Bounds on the lowest ²Σu⁺ and ⁴Σu⁺ levels of He₂H₂³⁺ (line, R = 1.5 bohr)

Three electrons move in the continuum around fixed nuclei: He(1), H(1), H(2) and He(2) lie on a line in that order, with spacing R, where R = 1.5. In atomic units Ĥ = h₁ + h₂ + h₃ + 1/r₁₂ + 1/r₁₃ + 1/r₂₃, with h = −∇²/2 − 2/r_He(1) − 1/r_H(1) − 1/r_H(2) − 2/r_He(2). Energies omit the nuclear repulsion, 1/1.5 + 2·2/1.5 + 2·2/3 + 4/4.5 ≈ 5.556. The point group is D∞h, of whose rotations about the z axis only multiples of 45° are used to sort the states. In each of the sectors ²Σu⁺ (transforming like z) and ⁴Σu⁺, the levels are E₀ ≤ E₁ ≤ …, with each multiplet counted once. Enclose E₀.

Bounds are rounded outwards (lower ones and ρ down, upper ones up). Percentage gaps come from the printed numbers.

The simplest bound unites the centres. With the hydrogen-like g_A = −∇²/2 − 6/r_A, h = (1/3)g_He(1) + (1/6)g_H(1) + (1/6)g_H(2) + (1/3)g_He(2), so dropping the repulsion and filling each g's shells gives at least −40.5 for doublets (1s² 2s) and −27 for quartets (1s 2s 2p). The states of h below −0.86 are counted by the eigenvalues above 1 of its Birman–Schwinger kernel. Expanding that in 2024 Sturmians, with a bound on the rest, shows that eigenvalue number 27 is at most 0.993, so there are only 26: 6×σg + 4×σu + 3×πu + 2×πg + δg + δu + φu. Gaussian orbitals |i⟩ approximate those, and 2×σu + 2×πu + 3×σg + πg more allow for correlation. Bounds on their residuals prove h ≥ Σ eᵢ|i⟩⟨i| − 0.86(1 − P), where P projects on all 37. These are the main ones used below, with their radius about the centre of charge, their mean inverse distance from each kind of centre (which shows where they sit) and their e:

orbital | √⟨r²⟩ | ⟨1/r_He(1)⟩ | ⟨1/r_H(1)⟩ | e
1σg | 2.08 | 0.98 | 0.66 | −3.565
1σu | 2.23 | 1.08 | 0.58 | −3.505
2σg | 1.64 | 0.66 | 0.93 | −2.804
2σu | 1.92 | 0.63 | 0.89 | −2.063
1πu | 2.2 | 0.41 | 0.55 | −1.938
1πg | 2.7 | 0.46 | 0.45 | −1.669
3σg | 3.0 | 0.36 | 0.44 | −1.582
4σg | 3.7 | 0.39 | 0.38 | −1.289
1δg | 3.0 | 0.31 | 0.38 | −1.274

Without repulsion a configuration has its bare energy, the sum of its e. Bazley's projection restores part of the repulsion: by Cauchy–Schwarz, 1/r₁₂ is at least the operator that is (Q r₁₂ Q)⁻¹ on a set Q of orbital pairs and 0 elsewhere. One use of it is to split Ĥ into pairs, as half the sum of hᵢ + hⱼ + 2/rᵢⱼ. Each term is then above −6.556 (³Σu⁺) as a triplet and −6.558 (¹Σg⁺) as a singlet. That gives (3/4)(−6.556 − 6.558) ≥ −9.836 for doublets, which have on average 3/2 pairs of each kind, and (3/2)(−6.556) ≥ −9.834 for quartets, whose three pairs are all triplets. With the three projected repulsions kept together, a state with an electron outside P is only known to lie above the other two electrons' bound plus that electron's −0.86. That is a ceiling on the bounds, at −6.813 − 0.86 = −7.673 for doublets and −6.809 − 0.86 = −7.669 for quartets. With all pairs in Q, the sectors with the lowest bounds are:

sector | lowest configuration | bare | configurations | E₀ ≥
²Σu⁺ | (1σg)² 1σu | −3.565 − 3.565 − 3.505 = −10.635 | 1147 | −9.197
²Σg⁺ | 1σg (1σu)² | −3.565 − 3.505 − 3.505 = −10.575 | 1170 | −9.100
²Πu | (1σg)² 1πu | −3.565 − 3.565 − 1.938 = −9.068 | 1524 | −7.966
²Πg | 1σg 1σu 1πu | −3.565 − 3.505 − 1.938 = −9.008 | 1488 | −7.941
²Δg | (1σg)² 1δg | −3.565 − 3.565 − 1.274 = −8.404 | 1013 | ceiling
⁴Σu⁺ | 1σg 1σu 2σg | −3.565 − 3.505 − 2.804 = −9.874 | 494 | −8.734
⁴Πg | 1σg 1σu 1πu | −3.565 − 3.505 − 1.938 = −9.008 | 708 | −7.972
⁴Σg⁺ | 1σg 1σu 2σu | −3.565 − 3.505 − 2.063 = −9.133 | 468 | −7.961
⁴Πu | 1σg 1σu 1πg | −3.565 − 3.505 − 1.669 = −8.739 | 696 | −7.718
⁴Δu | 1σg 1σu 1δg | −3.565 − 3.505 − 1.274 = −8.344 | 457 | ceiling

The next bare energies in ²Σu⁺ are 1σg 1σu 2σg at −9.874, (1σg)² 2σu at −9.193 and 1σu (2σg)² at −9.113. The next bare energies in ⁴Σu⁺ are 1σg 1σu 3σg at −8.652, 1σg 2σg 2σu at −8.432 and 1σg 1σu 4σg at −8.359. With Q limited to pairs of the lowest orbitals (59 s in all), the ceiling and the first two levels' bounds are:

orbitals | ²Σu⁺ ceiling | E₀ ≥ | E₁ ≥ | ⁴Σu⁺ ceiling | E₀ ≥ | E₁ ≥
2 | −7.683 | −9.625 | −9.305 | −7.680 | −9.625 | −8.434
3 | −7.676 | −9.277 | −8.880 | −7.672 | −8.829 | −8.395
4 | −7.675 | −9.266 | −8.564 | −7.670 | −8.764 | −8.393
8 | −7.675 | −9.261 | −8.563 | −7.670 | −8.763 | −8.393
11 | −7.674 | −9.244 | −8.551 | −7.670 | −8.754 | −7.784
18 | −7.674 | −9.241 | −8.545 | −7.670 | −8.752 | −7.784
26 | −7.674 | −9.237 | −8.539 | −7.669 | −8.748 | −7.759
32 | −7.673 | −9.219 | −8.526 | −7.669 | −8.740 | −7.754
37 | −7.673 | −9.197 | −8.504 | −7.669 | −8.734 | −7.746

For a normalized ψ of K symmetrized correlated Gaussians, λ = ⟨Ĥ⟩ is an upper bound and r = (Ĥ − λ)ψ is the residual. If λ < ρ ≤ E₁, then (Ĥ − E₀)(Ĥ − ρ) ≥ 0, which gives Temple's E₀ ≥ λ − ‖r‖²/(ρ − λ). Even with half its kinetic energy, h is certified to stay above −6.8. So with T the electrons' kinetic energy and any s > 0, Ĥ + c ≥ (T + s)/2 for c = 20.4 + s/2. Dividing the product by Ĥ + c discounts the residual's short wavelengths, and gives the weighted bound E₀ ≥ λ − μ(ρ + c)/(ρ − λ) for a certified μ ≥ 2⟨r|(T + s)⁻¹|r⟩. Both norms are rounded up far enough to cover the rounding of λ.

²Σu⁺ has ρ = −8.504, s = 5 and c = 22.9:

K | λ | ‖r‖² | μ | Temple's bound | weighted bound | seconds
2 | −8.686 | 9.69 | 0.459 | −62.0 | −44.993 | 0.2
4 | −8.945 | 9.64 | 0.262 | −30.9 | −17.498 | 0.4
8 | −9.051 | 7.51 | 0.126 | −22.8 | −12.368 | 1
16 | −9.107 | 5.53 | 0.0572 | −18.28 | −10.473 | 2.5
32 | −9.132 | 3.40 | 0.0204 | −14.55 | −9.600 | 6.6
64 | −9.140 | 2.01 | 0.00609 | −12.31 | −9.278 | 24
128 | −9.1433 | 0.987 | 0.00145 | −10.69 | −9.1760 | 93

In the last row ρ − λ = 0.6393, so the weighted bound subtracts 0.00145·14.396/0.6393 ≤ 0.0327.

⁴Σu⁺ has ρ = −7.746, s = 5 and c = 22.9:

K | λ | ‖r‖² | μ | Temple's bound | weighted bound | seconds
2 | −8.507 | 9.63 | 0.249 | −21.2 | −13.466 | 0.2
4 | −8.627 | 6.35 | 0.111 | −15.84 | −10.537 | 0.4
8 | −8.675 | 4.79 | 0.0524 | −13.84 | −9.530 | 1.0
16 | −8.702 | 3.36 | 0.0232 | −12.22 | −9.070 | 2.5
32 | −8.713 | 1.83 | 0.00694 | −10.61 | −8.822 | 7.2
64 | −8.7160 | 1.11 | 0.00159 | −9.87 | −8.7409 | 25
128 | −8.71666 | 0.493 | 0.000352 | −9.225 | −8.72216 | 95

In the last row ρ − λ = 0.97066, so the weighted bound subtracts 0.000352·15.154/0.97066 ≤ 0.00550.

Here are the lower bounds together. In brackets is each one's gap to the best upper bound, relative to the ionization energy (the ion's ground energy, from a separate trial function, less this level's upper bound: −6.808 + 9.143 = 2.335 for ²Σu⁺) and the mean electron repulsion (1.130 for ⁴Σu⁺).

method | ²Σu⁺ | ⁴Σu⁺
united centres | −40.5 (1343%) | −27 (1618%)
bare | −10.635 (64%) | −9.874 (102%)
pairs | −9.836 (30%) | −9.834 (99%)
Bazley, 37 orbitals | −9.197 (2.3%) | −8.734 (1.5%)
Temple | −10.69 (66%) | −9.225 (45%)
weighted | −9.1760 (1.4%) | −8.72216 (0.49%)
E₀ ∈ | [−9.1760, −9.1433] | [−8.72216, −8.71666]

⁴Σu⁺ − ²Σu⁺ is in [0.42114, 0.45934], and the first row whose bound on ⁴Σu⁺ proves that order is "Bazley, 37 orbitals". Adding at least 5.555 for the centres puts ²Σu⁺ above −3.621, at least 1.226 above separated ground-state He + He⁺ + H⁺ + H⁺ (at most −(2 − 5/16)² − 2 ≤ −4.847, by a screened 1s² trial function). Adding at least 5.555 for the centres puts ⁴Σu⁺ above −3.168, at least 1.332 above separated ground-state He⁺ + He⁺ + H + H⁺ (−2 − 2 − 1/2 = −4.5). The lowest doublet is ²Σu⁺, as the same methods give ²Σg⁺ ≥ −9.100, ²Πu ≥ −7.966, ²Πg ≥ −7.941 and at least −7.673 in every other sector. The lowest quartet is ⁴Σu⁺, as the same methods give ⁴Πg ≥ −7.972, ⁴Σg⁺ ≥ −7.961, ⁴Πu ≥ −7.718 and at least −7.669 in every other sector. The last trial functions have these means, which are not bounds (Σ runs over the electrons or their pairs, and equivalent centres are averaged):

state | kinetic energy | r₁₂ | Σ1/rᵢⱼ | Σ1/r_He(1) | Σ1/r_H(1)
²Σu⁺ | 4.656 | 3.15 | 1.353 | 2.812 | 1.952
⁴Σu⁺ | 5.195 | 3.17 | 1.130 | 2.712 | 2.096